Bounds on the magnetization curve of the spin-1/2 Heisenberg antiferromagnet on the bilayer honeycomb lattice, J = (1, 1)

Spins 1/2 sit on the infinite bilayer honeycomb lattice. Its 2D cell has four sites (A1 to A4), and A2(−1,0) is A2 shifted by (−1,0) cells. Each cell's eight bonds form two symmetry classes:
class 1, J₁ = 1: A1–A2, A1–A2(−1,0), A1–A2(0,−1), A3–A4, A3–A4(1,0), A3–A4(0,1) (in a layer, making separate nets)
class 2, J₂ = 1: A1–A4, A2–A3 (rungs, making dimers)
H = Σ J Sᵢ·Sⱼ − h Σ Sᶻᵢ counts each bond once, with ħ = 1. Bound the ground-state energy per site e at every h ≥ 0, and the field h* at which all spins become polarized.

Decimal bounds and ranges are rounded outwards (lower ends down, upper ends up). Gaps come from the rounded bounds.

Let c₁, c₂ be the mean of ⟨S·S⟩ over each class, and m that of ⟨Sᶻ⟩. Then e = (3/2)c₁ + (1/2)c₂ − hm. A piece with total spin T has Tᶻ ≤ T, so any rising line under its levels, plotted against T, is an operator inequality in Tᶻ. Averaged over the piece's symmetry copies, it holds for these means in any state. S₁, S₂, … are a piece's spins as listed, and a sum of spins shares its letter with its quantum number.

The bond A1–A2 has levels −3/4, 1/4 at T = 0, 1, so c₁ ≥ max[−3/4, 2m − 3/4].
The bond A1–A4 likewise gives c₂ ≥ max[−3/4, 2m − 3/4].
(a) On the four-arm star {A1, A2, A4, A2(−1,0), A2(0,−1)}, K = S₂+S₃+S₄+S₅ and T = S₁+K give S₁·K = (1/2)T(T+1) − (1/2)K(K+1) − 3/8. Its lowest level for each T is −1, −3/2, 1 at T = 1/2, 3/2, 5/2, and Tᶻ averages to 5m. So
  3c₁ + c₂ ≥ max[−3/2, (25/2)m − 21/4].
(b) On the square {A1, A3, A2, A4} (opposite corners first), K = S₁+S₂, L = S₃+S₄ and T = K+L give K·L = (1/2)T(T+1) − (1/2)L(L+1) − (1/2)K(K+1). Its lowest level for each T is −2, −1, 1 at T = 0, 1, 2, and Tᶻ averages to 4m. So
  2c₁ + 2c₂ ≥ max[−2, 4m − 2, 8m − 3].

Minimizing e under these, with c₁ ≤ 1/4, c₂ ≤ 1/4 and |m| ≤ 1/2, gives a broken line:
h | optimal c₁, c₂ | optimal m | e ≥
0 to 3 | −5/12, −1/4 | 1/6 | −3/4 − (1/6)h
3 to 4 | −1/4, −1/4 | 1/4 | −1/2 − (1/4)h
above 4 | 1/4, 1/4 | 1/2 | 1/2 − (1/2)h
As e is concave in h, and its slope is at least −1/2, only the corners need proof, each by a positive combination of the inequalities:
  h = 0: e = (1/2)(3c₁ + c₂) ≥ −3/4
  h = 3: e = (c₁ − 2m) + (1/2)(c₁ + c₂ − 2m) ≥ −3/4 − 1/2 = −5/4
  h = 4: e = (3/2)(c₁ − 2m) + (1/2)(c₂ − 2m) ≥ −9/8 − 3/8 = −3/2

Trial states give upper bounds. In the cone state the spins have azimuth 0° at A1, 180° at A2, 0° at A3, 180° at A4 in every cell, and one polar angle θ. So e ≤ −(1/2) sin²θ + (1/2) cos²θ − (1/2)h cos θ, which is least at cos θ = (1/4)h, up to 1.
State 1 has A1 and A3 down and the rest up: c₁ = −1/4, c₂ = −1/4 and m = 0, so e ≤ −1/2.
State 2 has all spins up: c₁ = 1/4, c₂ = 1/4 and m = 1/2, so e ≤ 1/2 − (1/2)h.

The pieces are added one at a time below. Gaps are relative to 0.500, the size of the trial energy at h = 0. The last column is what the inequalities allow once e is at most the trial energy, before that is rounded.
h | e ≥ from bonds | with (a) | with (b) | e ≤ | gap | m over its saturated value
0 | −1.500 | −0.750 | −0.750 | −0.500 (state 1) | 50% | ≤ 0.50
1 | −1.500 | −0.938 | −0.917 | −0.562 (cone) | 71% | ≤ 0.63
2 | −1.500 | −1.125 | −1.084 | −0.750 (cone) | 67% | ≤ 0.75
3 | −1.500 | −1.313 | −1.250 | −1.062 (cone) | 38% | 0.20 to 0.88

Above h = 4 the lower bound equals the polarized state's energy, so h* ≤ 4. The cone is lower than that state up to h = 4. So h* = 4 exactly.